The low levels of He₃H⁶⁺ as a trigonal pyramid

Nuclei 1–3 (charge 2) are at height z = 0, 2.4 from the z axis, at azimuths 0°, 120° and 240°; nucleus 4 (charge 1) is at (0,0,3.2). They are held fixed. An electron in ℝ³, at distances r₁, …, r₄ from them, has H = −½Δ − 2/r₁ − 2/r₂ − 2/r₃ − 1/r₄ in atomic units. Which levels lie below −1.74845, and in what order?

Bounds are rounded outwards (lower ones down, upper ones up). Gaps come from the printed bounds.

The point group C₃v makes the sites within {1–3} equivalent. Its 3 symmetry sectors are named here by a function that belongs to each, about the centroid, (s) being the invariant one and φ the azimuth; (x,y) is 2-fold. The second level of (s) is called 2(s). One s orbital on each of the 4 sites spans 2×(s) and (x,y), and the 12 p orbitals span 3×(s), 4×(x,y) and (sin 3φ).

The table gives the distances Rᵢⱼ and, from their unrounded values, the potential of the other charges Zⱼ and ⟨H⟩ (rounded up) in each nucleus's own 1s orbital.
site | to 1 | to 2 | to 3 | to 4 | Σ Zⱼ/Rᵢⱼ | 1s energy
1 | 0 | 4.16 | 4.16 | 4 | 1.21 | −3.21
4 | 4 | 4 | 4 | 0 | 1.50 | −1.99

By Birman–Schwinger, the levels below −(1.87)²/2 are as many as the eigenvalues above 1.87 of Σ ZᵢPᵢₙ/n, where Zᵢ is site i's charge and Pᵢₙ projects on its shell n of Sturmians (hydrogen orbitals with exponent 1.87) in the inner product of −½Δ + 1.74845. Past shell N, replacing 1/n by 0 can only lower that count, and by 1/(N+1) only raise it. The larger count is finite once 7/(N+1) < 1.87, from N = 3 on. Interval arithmetic gives these numbers of levels in each sector, and of states in all:
N | (s) | (x,y) | others | states | time
2 | ≥1 | ≥1 | ≥0 | ≥3 | 10 ms
3 | 1–13 | 1–14 | 0–3 | 3–44 | 40 ms
4 | 1–5 | 1–5 | 0–1 | 3–16 | 40 ms
6 | 3–4 | 1–2 | 0 | 5–8 | 70 ms
8 | 3 | 2 | 0 | 7 | 0.2 s
So exactly 7 states, not counting spin, lie below −1.74845.

Moving the exponent from 1.87 until a count changes encloses each level E.
level | N=4 (0.2 s) | N=8 (0.5 s) | N=13 (6.2 s) | functions | last gap/(−E)
1(s) | [−4.51, −2.35] | [−3.46, −3.00] | [−3.30, −3.16] | 640 | 4%
2(s) | [−2.48, −1.63] | [−2.24, −2.13] | [−2.201, −2.171] | 640 | 1%
3(s) | [−2.34, −1.40] | [−1.996, −1.921] | [−1.972, −1.951] | 640 | 1%
1(x,y) | [−4.51, −2.12] | [−3.45, −2.95] | [−3.28, −3.13] | 1089 | 5%
2(x,y) | [−2.12, −1.21] | [−1.852, −1.782] | [−1.826, −1.809] | 1089 | 0.9%
Of 6 pairs of levels in different sectors, these columns order 1, 5 and 5. N = 13 proves (1(s), 1(x,y), overlapping) < 2(s) < 3(s) < 2(x,y).

The counts are also what Lehmann's method needs. If (H−λ)(H+1.74845) is negative on the span of m independent trial functions of a sector, the top m of its counted levels lie above λ. With Ritz's upper bounds, even-tempered s, p, d and f Gaussians of that symmetry give
1(s) in [−3.237145, −3.237093], 2(s) in [−2.1890, −2.1876] and 3(s) in [−1.9661, −1.9628] (173 functions, 10 s);
1(x,y) in [−3.213373, −3.213322] and 2(x,y) in [−1.8251, −1.8181] (193 functions, 17 s).
Taking the better of each pair of bounds, 1(s) < 1(x,y) < 2(s) < 3(s) < 2(x,y).

The first excitation, to 1(x,y), costs between 0.0237 and 0.0239.

With all lengths times 0.5, N = 13 gives 1(s) in [−4.853, −4.830], 1(x,y) in [−4.258, −4.216], 2(s) in [−3.2665, −3.2574], 3(s) in [−2.561, −2.543] and 2(x,y) in [−2.504, −2.492]. So these levels have the same order at both sizes.